Be₂⁷⁺ at a bond length of 3, lowest δu state: a short moment bootstrap, with its complete proof

An electron moves around two fixed nuclei on the z axis: A, of charge 4, at z = −1.5, and B, of charge 4, at z = 1.5. Its distances are a from A and b from B. E is the lowest level with angular momentum 2 about the z axis that is odd in z. In atomic units, without the constant Coulomb energy between A and B,
  H = −∇²/2 + V, with V = −4/a − 4/b.
A large variational calculation gives a computed E, which guides the searches but is not used in the proofs. The task is to bound E from both sides without a basis set, by a proof that can be checked by hand.

Use the prolate spheroidal coordinates λ = (a + b)/3 and μ = (a − b)/3, and let p = λ² − μ², so that λ ≥ 1, −1 ≤ μ ≤ 1 and V = −16λ/(3p). The lowest state is unique and has no nodes beyond those that its symmetry forces, so it is χ times a function of λ and μ that is even in μ, where χ = (x + iy)²z. As ∇²χ = 0, ∇²(χf) = χΔf, where Δf = ∇²f + 2∇χ·∇f/χ. Then
  |∇λ|² = 4(λ² − 1)/(9p), |∇μ|² = 4(1 − μ²)/(9p), ∇λ·∇μ = 0, Δλ = 32λ/(9p) − 8/(9λp), Δμ = 8/(9μp) − 32μ/(9p).

Let ψ be the lowest state, ⟨X⟩ the mean of X with weight |ψ|², and g = ∇ ln(ψ/χ). For any function f, ⟨f(H − E)⟩ = 0, which after integrating by parts reads
  ⟨f|g|²/2 + f(V − E) − Δf/4⟩ = 0.
For any vector field Y, integrating by parts gives
  ⟨Y·g + div Y/2⟩ = 0,
where div includes the weight |χ|², so that div(h∇v) = ∇h·∇v + hΔv. Here Y and ∇f must stay bounded near the charges, have no jumps, and grow at most like a power, so that no boundary term is left. The bootstrap keeps a few of these identities, forgets that they come from a wave function, and allows any probability distribution of the configuration and of g that satisfies them. The bound is the lowest energy of any allowed distribution. An identity that this distribution already satisfies can't improve it alone. One that it violates may not either, if other distributions tie with it. To prove a bound, add the identities with multipliers, so that f and Y become sums. Completing the square in g gives
  ⟨f(V − E) − Δf/4 + div Y/2 − |Y|²/(2f)⟩ ≤ 0, provided that f ≥ 0.
So if the function in these brackets is nowhere negative with E₀ in place of E, then (E − E₀)⟨f⟩ ≥ 0, and E ≥ E₀. “Proved” means that this was verified rigorously for all configurations by Bernstein subdivision. Proved bounds are rounded outwards, the window comes from the printed bounds, and its percentage is rounded up. Limits are for ε → 0⁺, and a vanishing probability can still add to a mean that is large there. The distributions are rounded, so they meet even the kept identities only to within about 3% of their terms.

Each round scans a list of 15 simple identities for single additions, taking each f with its matching Y. It also looks for groups, by adding all the identities up to some degree and, if they gain, dropping the least useful in turn. It sets aside additions that gain too little, are numerically doubtful, or would make more than 8 identities in all. Of the rest it keeps the one with the largest estimate of ln(old gap/new gap)/(n + 1), even if another has a better bound. Here n is the number of identities added, and the gap is to the computed E. Any other additions shown are picked afterwards, and only if their bounds are worse and don't nearly tie. The tests on the distributions also come afterwards, and play no part in the choice.

Start with (1) and (2):
  (1) f = 1: ⟨|g|²⟩/2 − 16⟨λ/p⟩/3 − E = 0.
  (2) Y = ∇λ: ⟨∇λ·g⟩ + 16⟨λ/p⟩/9 − 4⟨1/(λp)⟩/9 = 0.
With f = 1 and Y = 4∇λ, E ≥ −3.56 is proved.
The allowed distribution with the lowest energy is about this one (computed), which no wave function has:
  probability 1 at λ = 1/ε + 1, μ = 0 (far away, in the midplane), with g = −4∇λ
  probability 2.7ε at λ = 1 + ε, μ = 1 (at B), with g = −4∇λ

Round 1. Some of the candidate identities, tested on this distribution with E = −3.56:
  (3) Y = μ∇μ: ⟨μ∇μ·g⟩ + 2⟨1/p⟩/3 − 2⟨μ²/p⟩ = 0.
    Here the left side is 0 + 0.90 − 2.70 ≈ −1.80.
  (4) f = μ²: ⟨μ²|g|²⟩/2 − 2⟨1/p⟩/3 + 2⟨μ²/p⟩ − 16⟨λμ²/p⟩/3 − E⟨μ²⟩ = 0.
    Here the left side is 0 − 0.90 + 2.70 − 7.20 + 0 ≈ −5.40.
  (5) Y = μ²∇λ: ⟨μ²∇λ·g⟩ + 16⟨λμ²/p⟩/9 − 4⟨μ²/(λp)⟩/9 = 0.
    Here the left side is 0 + 2.40 − 0.60 ≈ 1.80.
  (6) f = λ: ⟨λ|g|²⟩/2 + 2⟨1/(λp)⟩/9 − 8⟨λ/p⟩/9 − 16⟨λ²/p⟩/3 − E⟨λ⟩ = 0.
    Here the left side tends to +∞.
  (7) Y = λ∇λ: ⟨λ∇λ·g⟩ + 2⟨λ²/p⟩ − 2⟨1/p⟩/3 = 0.
    Here the left side tends to −∞.
Adding identities to those kept so far would give (computed):
  (4) and (5): E ≥ −2.43
  (5): no gain (meaning under about 1% of what is left to gain)
  (3) and (6): E ≥ −1.85
  (6) and (7): E ≥ −2.51
Keep (3) and (6). Leaving one of them out would give, for example (computed):
  (3) alone: E ≥ −2.03
  (6) alone: E ≥ −2.52
With none left out, the optimum is near f = 1 + 0.0747λ and Y = 3.39∇λ − 1.07μ∇μ.
The search goes on, and adds identities in one more round. A short proof is then sought for each round in turn, from the last back, and this is the latest round that gives one. The best bound proved along the way, by Bernstein subdivision, is E ≥ −1.8448, with f = 1 + 0.37λ + 0.1μ² and Y = (3.761 + 0.8λ)∇λ − 1.46μ∇μ.

No short proof is found for E₀ = −1.854, so settle for E₀ = −1.86. Try larger and larger scales for the multipliers, rounding them to whole numbers one at a time and optimizing the rest again. The shortest proof found has f = 12 + λ and Y = 41∇λ − 13μ∇μ. Then
  Δf = 8(4λ − 1/λ)/(9p)
  div Y = −4(82/λ + 39 − 328λ − 117μ²)/(9p)
  |Y|² = 6724(λ² − 1)/(9p) + 676μ²(1 − μ²)/(9p)
  U = f(V − E₀) − Δf/4 + div Y/2 = (−162/λ − 6(13 − 12λ + 8λ² − 39μ²) + 16.74p(12 + λ))/(9p)
No term of f is negative, so it remains to show that 2fU ≥ |Y|². Multiply by D = 225λ(λ² − μ²), which is positive:
  2DU = −8100 − 3900λ + 3600λ² + 7644λ³ + 1656λμ² + 837λ⁴ − 837λ²μ²
  D|Y|² = −168100λ + 168100λ³ + 16900λμ² − 16900λμ⁴
  N = D(2fU − |Y|²) = −97200 + 113200λ + 39300λ² − 72772λ³ + 2972λμ² + 17688λ⁴ − 8388λ²μ² + 837λ⁵ − 837λ³μ² + 16900λμ⁴
N/(Df²) is lowest near λ = 1, μ = 0.41, so try simple squares, including some that are small there, along with factors that can't be negative in any configuration, and choose among them by linear programming:
  N = (19880 + 489λ)(2 − λ)²(λ² − 1) + 2(2 − λ)²(2227 + 186μ²)(λ − 1) + 800λ(4μ² − λ)² + 112λ(6μ² − λ²)² + 2λ(13λ + 2μ² + 118λ³ + 66λμ²)(λ − 1) + 136 + 4λ + 1488μ² + λ³ + 3λ³μ² + 68λμ⁴
In the final forms, every term is a product of squares and of factors that are nonnegative in the allowed ranges, so N ≥ 0 everywhere, and E ≥ −1.86.

For an upper bound, try ψ = χP exp(−S), with S = αλ and P a polynomial. With the parameters optimized (computed), a constant polynomial gives −1.8127.
For one more term in it, seven candidates are tried. The best, and a few of those that do clearly worse, would give:
  μ²: −1.8250
  λ: −1.8127
  λ²: −1.8129
  λ³: −1.8129
  μ⁴: −1.8233
Keep μ².

Take S = 29λ/10 and P = 5 + 3μ². By the variational principle E ≤ ⟨WP² + |∇P|²/2⟩/⟨P²⟩, where ⟨X⟩ is now the mean of X with weight |χ|² exp(−2S). Here
  W = V + ΔS/2 − |∇S|²/2 = −(580/λ − 841 + 80λ + 841λ²)/(450p)
  P² = 25 + 30μ² + 9μ⁴
  |∇P|²/2 = 8(μ² − μ⁴)/p
The volume element times |χ|² is proportional to λ²μ²(1 − μ²)²(λ² − 1)²(λ² − μ²), with μ from 0 to 1 and λ from 1 to ∞. Every integrand is then a polynomial times exp(−kλ), and the integrals Aₙ of λⁿ exp(−kλ) obey Aₙ = A₀ + nAₙ₋₁/k.
With the exact means, ⟨P²⟩ ≈ 35.8427 and ⟨WP² + |∇P|²/2⟩ ≈ −65.4094, which proves E ≤ −1.8249.

Together, −1.86 ≤ E ≤ −1.8249, a window of 0.0351. The continuum for this symmetry starts at 0, so the state is bound, and the window is at most 2.0% of its binding energy.